Three-photon Rabi model with a Kerr term: lowest level of a sector

A doublet (σz = ±1, σ₊ = σ₋† = |↑⟩⟨↓|) couples to an untruncated oscillator a. In units of a's quantum,
H = a†a + 0.25σz + 0.02a†²a² + 0.02(a³ + a†³)(σ₊ + σ₋).
Enclose the lowest energy E among the states that H connects to |0,↓⟩ (no quanta).

Bounds and percentage ranges are rounded outwards (lower ends down, upper ends up). Gaps, misses and percentage errors come from the printed numbers.

a³σ₊ annihilates |0,↓⟩, and a†³σ₊ and a†³σ₋ alternately generate |0,↓⟩, |3,↑⟩, |6,↓⟩, |9,↑⟩, |12,↓⟩, …. In this chain d(n) = ⟨n|H|n⟩ and β(n) = ⟨n−1|H|n⟩², counting sites from 0.
|6j,↓⟩: d(2j) = 6j − 0.25 + 0.02(6j)(6j−1) = 0.72j² + 5.88j − 0.25, β(2j) = 0.0004(6j)(6j−1)(6j−2).
|6j+3,↑⟩: d(2j+1) = (6j+3) + 0.25 + 0.02(6j+3)(6j+2) = 0.72j² + 6.6j + 3.37, β(2j+1) = 0.0004(6j+3)(6j+2)(6j+1).
Thus d = −0.25, 3.37, 6.35, 10.69, 14.39, 19.45, 23.87, 29.65, … and β = 0, 0.0024, 0.048, 0.2016, 0.528, 1.092, 1.9584, 3.192, ….

For any weight q > 0, a link can lower the energy by at most qψ(n)² + (β/q)ψ(n−1)², by a completed square. So H ≥ diag R, with R(n) = d(n) − q(n) − β(n+1)/q(n+1) and q(0) = 0. The weights q(2j) = 0.02(6j)(6j−1) and q(2j+1) = 0.02(6j+3)(6j+2) give
R(2j) = 0.72j² + 5.88j − 0.25 − 0.02(6j)(6j−1) − 0.02(6j+1) = 5.88j − 0.27,
R(2j+1) = 0.72j² + 6.6j + 3.37 − 0.02(6j+3)(6j+2) − 0.02(6j+4) = 5.88j + 3.17.
So R = −0.27, 3.17, 5.61, 9.05, 11.49, … and E ≥ R(0) = −0.27.

Now keep sites 0 to 3 exact. Beyond site 3, R(n) ≥ R(4) = 11.49 ≥ x = −0.2508, so there the pivots of H − x, eliminated inwards by p(n) = d(n) − x − β(n+1)/p(n+1), are at least q(n). From q(4) = 2.64, rounding down:
p(3): 10.9408 − 0.528/2.64 → 10.7408
p(2): 6.6008 − 0.2016/10.7408 → 6.582
p(1): 3.6208 − 0.048/6.582 → 3.6135
p(0): 0.0008 − 0.0024/3.6135 → 0.0001
All are positive, so E ≥ −0.2508. The state ψ = (50, −1) has Σψ² = 2501 and Σdψ² = −625 + 3.37 = −621.63, and the links subtract 2(50√0.0024) ≥ 4.89, so ⟨H⟩ ≤ (−621.63 − 4.89)/2501 ≤ −0.2505.

The coupling lowers the level by S = d(0) − E ≈ 6.64e-4. Each row is a separate certificate, whose pivots keep more digits than the worked ones.
last site kept | lower (pivots) | upper (chain cut there) | gap/S | time
1 | −0.250678 | −0.250662 | 0.024 | 5 ms
2 | −0.250664225 | −0.250664195 | 4.5e-5 | 4 ms
3 | −0.2506641997 | −0.2506641995 | 3.0e-7 | 6 ms

The bound −0.27 misses by 2912% of S, of which 3.3% is ⟨R⟩ − R(0) and 96.7% the dropped squares. Uncertified, ⟨a†a⟩ ≈ 5.53e-4 and ⟨σz⟩ ≈ −1.000.

Second-order perturbation theory about site 0 gives −0.25 − 0.0024/3.62 ≈ −0.25066298343, which is too high by 0.18% of S. Fourth order adds (0.0024/3.62²)(0.0024/3.62 − 0.048/6.6) ≈ −0.00000121054, and the sum, −0.25066419397, is too high by 8.3e-4% to 8.7e-4% of S. Without the odd links (rotating-wave approximation) the lowest level is the unpaired |0,↓⟩, at −0.25, which is too high by 100% of S.

With the couplings scaled by λ, new round weights, and the miss and S taken from each row's upper bound:
λ | bound from the least R | E | its miss/S
0.25 | −0.2512500 | [−0.2500415, −0.2500414] | 2919%
0.5 | −0.255000 | [−0.250166, −0.250165] | 2930%
1.5 | −0.29500 | [−0.25150, −0.25149] | 2920%
2 | −0.33000 | [−0.25268, −0.25267] | 2896%
3 | −0.43000 | [−0.25607, −0.25606] | 2870%